H₈⁷⁺ as a cube: a lower bound from the local energy of a combination of Slater functions

An electron moves around these fixed nuclei, with positions (x, y, z) in bohr:
  1: charge 1 at (0.8, 0.8, 0.8)
  2: charge 1 at (−0.8, 0.8, 0.8)
  3: charge 1 at (−0.8, −0.8, 0.8)
  4: charge 1 at (0.8, −0.8, 0.8)
  5: charge 1 at (0.8, 0.8, −0.8)
  6: charge 1 at (−0.8, 0.8, −0.8)
  7: charge 1 at (−0.8, −0.8, −0.8)
  8: charge 1 at (0.8, −0.8, −0.8)
E is the ground-state energy. In atomic units, without the constant repulsion between the nuclei, H = −∇²/2 + V, where V is the sum over the nuclei of −(charge)/(distance from the nucleus). Write Δ for ∇².
A variational calculation with many Gaussians gives E ≈ −4.7931 (computed). The task is to prove a lower bound without a basis set.

Terms that are alike share a coefficient, and are written as sums:
  Σ is over all the nuclei
  Σ_K is over the pairs (1, 2), (1, 4), (1, 5), (2, 3), (2, 6), (3, 4), (3, 7), (4, 8), (5, 6), (5, 8), (6, 7) and (7, 8), 1.6 apart
  Σ_L is over the pairs (1, 3), (1, 6), (1, 8), (2, 4), (2, 5), (2, 7), (3, 6), (3, 8), (4, 5), (4, 7), (5, 7) and (6, 8), 2.3 apart
  Σ_M is over the pairs (1, 7), (2, 8), (3, 5) and (4, 6), 2.8 apart
  Σ_T is over the triples (1, 2, 3), (1, 2, 6), (1, 4, 3), (1, 4, 8), (1, 5, 6), (1, 5, 8), (2, 1, 4), (2, 1, 5), (2, 3, 4), (2, 3, 7), (2, 6, 5), (2, 6, 7), (3, 2, 6), (3, 4, 8), (3, 7, 6), (3, 7, 8), (4, 1, 5), (4, 3, 7), (4, 8, 5), (4, 8, 7), (5, 6, 7), (5, 8, 7), (6, 5, 8) and (6, 7, 8)
  Σ_U is over the triples (1, 3, 6), (1, 3, 8), (1, 6, 8), (2, 4, 5), (2, 4, 7), (2, 5, 7), (3, 6, 8) and (4, 5, 7)
Inside a sum, a, b and d are the electron's distances from the first, second and third nucleus. So |∇a| = 1 and Δa = 2/a, and c = ∇a·∇b is the cosine of the angle between the directions to the two nuclei. Also r² = x² + y² + z².

For a positive function P, which may have cusps but no kink across a surface, the local energy of φ = P is
  W = Hφ/φ = V − ΔP/(2P).
For any state ψ, integration by parts gives ⟨ψ|H − W|ψ⟩ = ∫|∇ψ − ψ∇φ/φ|²/2 ≥ 0, so E ≥ inf W (Barta's inequality). If P is a linear combination of fixed functions, W ≥ a given bound is one linear constraint on the coefficients for each point, so the best bound comes from linear programs, and needs no integrals. Only a few constraints are active. Adding a multiple of f to P changes W at the rate ((V − W)f − Δf/2)/P. The sum of these rates, weighted by the active constraints' Lagrange multipliers, is the rate at which the best bound starts to change, so it gives the coefficient's sign. The exception is an f that outgrows P far away, as a negative coefficient would then make P negative. Limits are for ε → 0⁺. Where W diverges, the constraint is that its leading coefficient is not negative, and the rates are those of that coefficient. The rates use the printed coefficients. Multipliers and optimized values are only computed. The multipliers add up to 1, apart from those where W diverges, and negligible ones are left out. “Proved” means that P > 0 and W ≥ the bound were verified for all configurations by interval arithmetic on boxes, with 1/r as a coordinate far away, and with each pole bounded through its coefficient. Proved bounds are rounded down, and the gaps and their percentages come from the bounds and E as printed.

Far away, W tends to −k²/2 if P falls off as exp(−kr), so the bound can only approach E if k ≤ √(−2E) ≈ 3.10. Start with equal orbitals on all the nuclei, P = Σ(exp(−2.7a)). At a nucleus, W has a pole with coefficient 2.7/P minus the charge. For one nucleus of each kind:
  nucleus 1: P ≈ 1.047, coefficient 1.579
No pole is negative, and E ≥ −7.5 is proved, which leaves a gap of 2.7 to the computed E. W is lowest at (0, 0, 0), 1.4 from nuclei 1, 2, 3, 4, 5, 6, 7 and 8, which is constraint (1).

Each new term comes from a scan of simple ones, with exponents and constants sized from the variational calculation. Every candidate in turn is added, with all the coefficients roughly optimized, and is set aside if that fails or makes them very large. One of the rest is picked by how close its bound comes to the computed E, with a penalty for a long formula. The other candidates shown are sampled afterwards, favouring those that gain, but leaving out any that beat it or nearly tie. Pairs of the candidates shown are tried too, though some may be skipped. A pair is kept only if it looks clearly better than those tried that include the term picked and have no tiny coefficient. The search also tries dropping a term that it added earlier. These tries are reported only when they are adopted.

Round 1. About 70 candidates are tried for a term βf, including these:
  f = Σ_M((a + b) exp(−1.35a − 1.35b)), Δf = Σ_M((2/a − 2.7(a + b)/a + 2/b − 2.7(a + b)/b − 5.4(1 + c) + 3.645(1 + c)(a + b)) exp(−1.35a − 1.35b)). It outgrows P far away, so β ≥ 0.
  f = Σ_M(ab exp(−1.35a − 1.35b)), Δf = Σ_M((2a/b + 2b/a − 2.7a(2 + c) − 2.7b(2 + c) + 2c + 3.645ab(1 + c)) exp(−1.35a − 1.35b)). It outgrows P far away, so β ≥ 0.
  f = Σ_T((a + b + d) exp(−0.9a − 0.9b − 0.9d)). It outgrows P far away, so β ≥ 0.
  f = Σ_T(abd exp(−0.9a − 0.9b − 0.9d)). It outgrows P far away, so β ≥ 0.
  f = Σ(a² exp(−2.7a)), Δf = Σ((6 − 16.2a + 7.29a²) exp(−2.7a)). It outgrows P far away, so β ≥ 0.
  f = Σ(exp(−2.7a)/(3 + a)), Δf = Σ((−5.4/(a(3 + a)) + 7.29/(3 + a) − 2/(a(3 + a)²) + 5.4/(3 + a)² + 2/(3 + a)³) exp(−2.7a)).
  f = Σ_L(b exp(−2.7a) + a exp(−2.7b)), Δf = Σ_L((2/b − 5.4b/a + 7.29b − 5.4c) exp(−2.7a) + (2/a − 5.4a/b + 7.29a − 5.4c) exp(−2.7b)). It outgrows P far away, so β ≥ 0.
With all the coefficients optimized again:
  f | rate at (1) | best β | bound
  Σ_M((a + b) exp(−1.35a − 1.35b)) | 4.3 | 11 | −5.00
  Σ_M(ab exp(−1.35a − 1.35b)) | 3.0 | 4.1 | −5.44
  Σ_T((a + b + d) exp(−0.9a − 0.9b − 0.9d)) | 30 | 1.7 | −5.15
  Σ_T(abd exp(−0.9a − 0.9b − 0.9d)) | 22 | 0.36 | −5.69
  Σ(a² exp(−2.7a)) | 4.5 | 1.7 | −5.68
  Σ(exp(−2.7a)/(3 + a)) | −0.11 | −2.5 | −6.82
  Σ_L(b exp(−2.7a) + a exp(−2.7b)) | −4.9 | no gain (meaning under about 1% of what is left to gain)
Keep Σ_M((a + b) exp(−1.35a − 1.35b)), so that P = Σ(exp(−2.7a)) + β Σ_M((a + b) exp(−1.35a − 1.35b)).
With β = 10, E ≥ −5.01 is proved, which leaves a gap of 0.22.
At the optimum, the active constraint is:
  (1) (0.8, 0.3, 0.8), 0.50 from nucleus 1: multiplier 1

Round 2. About 70 candidates are tried for a term γf, including these:
  f = Σ_M(exp(−1.35a − 1.35b)/(a + b)), Δf = Σ_M((−2.7/(a(a + b)) − 2.7/(b(a + b)) + 3.645(1 + c)/(a + b) − 2/(a(a + b)²) − 2/(b(a + b)²) + 5.4(1 + c)/(a + b)² + 4(1 + c)/(a + b)³) exp(−1.35a − 1.35b)).
  f = Σ_K((a − b) exp(−2.7a) + (b − a) exp(−2.7b)), Δf = Σ_K((2/a − 5.4(a − b)/a − 2/b + 5.4(c − 1) + 7.29(a − b)) exp(−2.7a) + (−2/a + 2/b − 5.4(b − a)/b + 5.4(c − 1) + 7.29(b − a)) exp(−2.7b)).
  f = Σ_T(exp(−0.9a − 0.9b − 0.9d)).
  f = Σ_M((a + b)² exp(−1.35a − 1.35b)), Δf = Σ_M((4(a + b)/a − 2.7(a + b)²/a + 4(a + b)/b − 2.7(a + b)²/b + 4(1 + c) − 10.8(1 + c)(a + b) + 3.645(1 + c)(a + b)²) exp(−1.35a − 1.35b)). It outgrows P far away, so γ ≥ 0.
  f = Σ_K(exp(−2.7a − 1.35b) + exp(−1.35a − 2.7b)), Δf = Σ_K((−5.4/a − 2.7/b + 1.8225(5 + 4c)) exp(−2.7a − 1.35b) + (−2.7/a − 5.4/b + 1.8225(5 + 4c)) exp(−1.35a − 2.7b)).
  f = Σ_M(ab exp(−1.35a − 1.35b)). It outgrows P far away, so γ ≥ 0.
With all the coefficients optimized again:
  f | rate at (1) | best γ | bound
  Σ_M(exp(−1.35a − 1.35b)/(a + b)) | −0.00035 | no gain
  Σ_K((a − b) exp(−2.7a) + (b − a) exp(−2.7b)) | 0.80 | 0.12 | −4.882
  Σ_T(exp(−0.9a − 0.9b − 0.9d)) | 0.10 | 2.3 | −4.865
  Σ_M((a + b)² exp(−1.35a − 1.35b)) | −0.022 | no gain
  Σ_K(exp(−2.7a − 1.35b) + exp(−1.35a − 2.7b)) | 0.14 | 1.3 | −4.919
  Σ_M(ab exp(−1.35a − 1.35b)) | −0.019 | no gain
Keep Σ_T(exp(−0.9a − 0.9b − 0.9d)), so that P = Σ(exp(−2.7a)) + β Σ_M((a + b) exp(−1.35a − 1.35b)) + γ Σ_T(exp(−0.9a − 0.9b − 0.9d)).
With γ = 2.3 and β = 8, E ≥ −4.865 is proved, which leaves a gap of 0.072.
At the optimum, the active constraints are:
  (1) (0.4, 1.2, 1.2), 0.69 from nucleus 1: multiplier 0.993
  (2) (0, 0, 0), 1.4 from nuclei 1, 2, 3, 4, 5, 6, 7 and 8: multiplier 0.007

Round 3. So far k = 2.7. Try other values in P = Σ(exp(−ka)) + β Σ_M((a + b) exp(−0.5ka − 0.5kb)) + γ Σ_T(exp(−ka/3 − kb/3 − kd/3)), with k/3 rounded up to two digits, optimizing the coefficients for each:
  k = 2.2: −5.120
  k = 2.4: −5.004
  k = 2.6: −4.887
  k = 2.7: −4.865
  k = 2.9: −5.029
  k = 3: −5.127
So k stays at 2.7.

Round 4. About 70 candidates are tried for a term δf, including these:
  f = Σ_M(exp(−2.7a − 1.35b) + exp(−1.35a − 2.7b)), Δf = Σ_M((−5.4/a − 2.7/b + 1.8225(5 + 4c)) exp(−2.7a − 1.35b) + (−2.7/a − 5.4/b + 1.8225(5 + 4c)) exp(−1.35a − 2.7b)).
  f = Σ(exp(−4a)), Δf = Σ((16 − 8/a) exp(−4a)).
  f = Σ_K(ab exp(−1.35a − 1.35b)), Δf = Σ_K((2a/b + 2b/a − 2.7a(2 + c) − 2.7b(2 + c) + 2c + 3.645ab(1 + c)) exp(−1.35a − 1.35b)). It outgrows P far away, so δ ≥ 0.
  f = Σ_K(exp(−2.7a − 1.35b) + exp(−1.35a − 2.7b)).
  f = Σ(a exp(−2.7a)), Δf = Σ((2/a − 10.8 + 7.29a) exp(−2.7a)).
  f = Σ_M((a² − b²) exp(−4a) + (b² − a²) exp(−4b)), Δf = Σ_M((−24a + 8b²/a + 16a² − 16b² + 16bc) exp(−4a) + (8a²/b − 24b − 16a² + 16ac + 16b²) exp(−4b)).
With all the coefficients optimized again:
  f | rates at (1), (2) | weighted sum | best δ | bound
  Σ_M(exp(−2.7a − 1.35b) + exp(−1.35a − 2.7b)) | −0.0083, 0.0089 | −0.0082 | −1.3 | −4.859
  Σ(exp(−4a)) | −0.15, −0.052 | −0.15 | −0.30 | −4.828
  Σ_K(ab exp(−1.35a − 1.35b)) | 0.17, −0.0017 | 0.17 | 0.10 | −4.859
  Σ_K(exp(−2.7a − 1.35b) + exp(−1.35a − 2.7b)) | −0.043, −0.092 | −0.043 | −0.25 | −4.861
  Σ(a exp(−2.7a)) | 0.20, −0.086 | 0.20 | 0.30 | −4.842
  Σ_M((a² − b²) exp(−4a) + (b² − a²) exp(−4b)) | 0.82, 0.19 | 0.82 | 0.035 | −4.836
Keep Σ(exp(−4a)), so that P = Σ(exp(−2.7a)) + β Σ_M((a + b) exp(−1.35a − 1.35b)) + γ Σ_T(exp(−0.9a − 0.9b − 0.9d)) + δ Σ(exp(−4a)).
With δ = −0.3, γ = 2.3 and β = 8.5, E ≥ −4.829 is proved, which leaves a gap of 0.036.
At the optimum, the active constraints are:
  (1) (0.53, 0.53, 0.53), 0.47 from nucleus 1: multiplier 0.64
  (2) (0, 0, 0), 1.4 from nuclei 1, 2, 3, 4, 5, 6, 7 and 8: multiplier 0.24
  (3) (1.1, 1.1, 0.5), 0.52 from nucleus 1: multiplier 0.12
  (4) (0.8 + ε, 0.8, 0.8), on nucleus 1: the coefficient of 1/ε in W, multiplier 0.066

Round 5. About 60 candidates are tried for a term ηf, including these:
  f = Σ_K(exp(−1.35a − 1.35b)), Δf = Σ_K((−2.7/a − 2.7/b + 3.645(1 + c)) exp(−1.35a − 1.35b)).
  f = Σ(exp(−10a)), Δf = Σ((100 − 20/a) exp(−10a)).
  f = Σ_K((a − b) exp(−2.7a) + (b − a) exp(−2.7b)).
  f = Σ_U(abd exp(−0.9a − 0.9b − 0.9d)). It outgrows P far away, so η ≥ 0.
  f = Σ_L(exp(−2.7b)/(3 + a) + exp(−2.7a)/(3 + b)), Δf = Σ_L((−5.4/(a(3 + b)) + 7.29/(3 + b) − 2/(b(3 + b)²) + 5.4c/(3 + b)² + 2/(3 + b)³) exp(−2.7a) + (−5.4/(b(3 + a)) + 7.29/(3 + a) − 2/(a(3 + a)²) + 5.4c/(3 + a)² + 2/(3 + a)³) exp(−2.7b)).
  f = Σ_L((a − b)² exp(−1.35a − 1.35b)), Δf = Σ_L((4(a − b)/a − 2.7(a − b)²/a − 4(a − b)/b − 2.7(a − b)²/b + 4(1 − c) + 3.645(1 + c)(a − b)²) exp(−1.35a − 1.35b)).
  f = Σ_L(ab exp(−2a − 2b)), Δf = Σ_L((2a/b + 2b/a − 8a − 8b + 2c + 8ab − 4ac − 4bc + 8abc) exp(−2a − 2b)).
With all the coefficients optimized again:
  f | rates at (1), (2), (3), (4) | weighted sum | best η | bound
  Σ_K(exp(−1.35a − 1.35b)) | 0.020, −0.11, 0.050, 0.030 | −0.0056 | no gain
  Σ(exp(−10a)) | −0.093, −0.000090, −0.13, 3.2 | 0.14 | 0.0064 | −4.827
  Σ_K((a − b) exp(−2.7a) + (b − a) exp(−2.7b)) | 0.63, 0.28, −0.44, −4.0 | 0.15 | 0.036 | −4.826
  Σ_U(abd exp(−0.9a − 0.9b − 0.9d)) | −0.15, 0.028, −0.013, −0.16 | −0.10 | no gain
  Σ_L(exp(−2.7b)/(3 + a) + exp(−2.7a)/(3 + b)) | 0.0022, −0.081, 0.054, 0.34 | 0.011 | 0.78 | −4.825
  Σ_L((a − b)² exp(−1.35a − 1.35b)) | 0.091, −0.20, 0.15, 0.32 | 0.049 | 0.75 | −4.820
  Σ_L(ab exp(−2a − 2b)) | −0.0091, 0.0080, −0.00084, −0.032 | −0.0061 | −2.8 | −4.825
Keep Σ_L((a − b)² exp(−1.35a − 1.35b)), so that P = Σ(exp(−2.7a)) + β Σ_M((a + b) exp(−1.35a − 1.35b)) + γ Σ_T(exp(−0.9a − 0.9b − 0.9d)) + δ Σ(exp(−4a)) + η Σ_L((a − b)² exp(−1.35a − 1.35b)).
With η = 0.7, δ = −0.36, γ = 2.5 and β = 15.1, E ≥ −4.821 is proved, which leaves a gap of 0.028.

In all, P = Σ(exp(−2.7a)) + 15.1 Σ_M((a + b) exp(−1.35a − 1.35b)) + 2.5 Σ_T(exp(−0.9a − 0.9b − 0.9d)) − 0.36 Σ(exp(−4a)) + 0.7 Σ_L((a − b)² exp(−1.35a − 1.35b))
gives E ≥ −4.821. The gap is 0.58% of the binding energy, −E.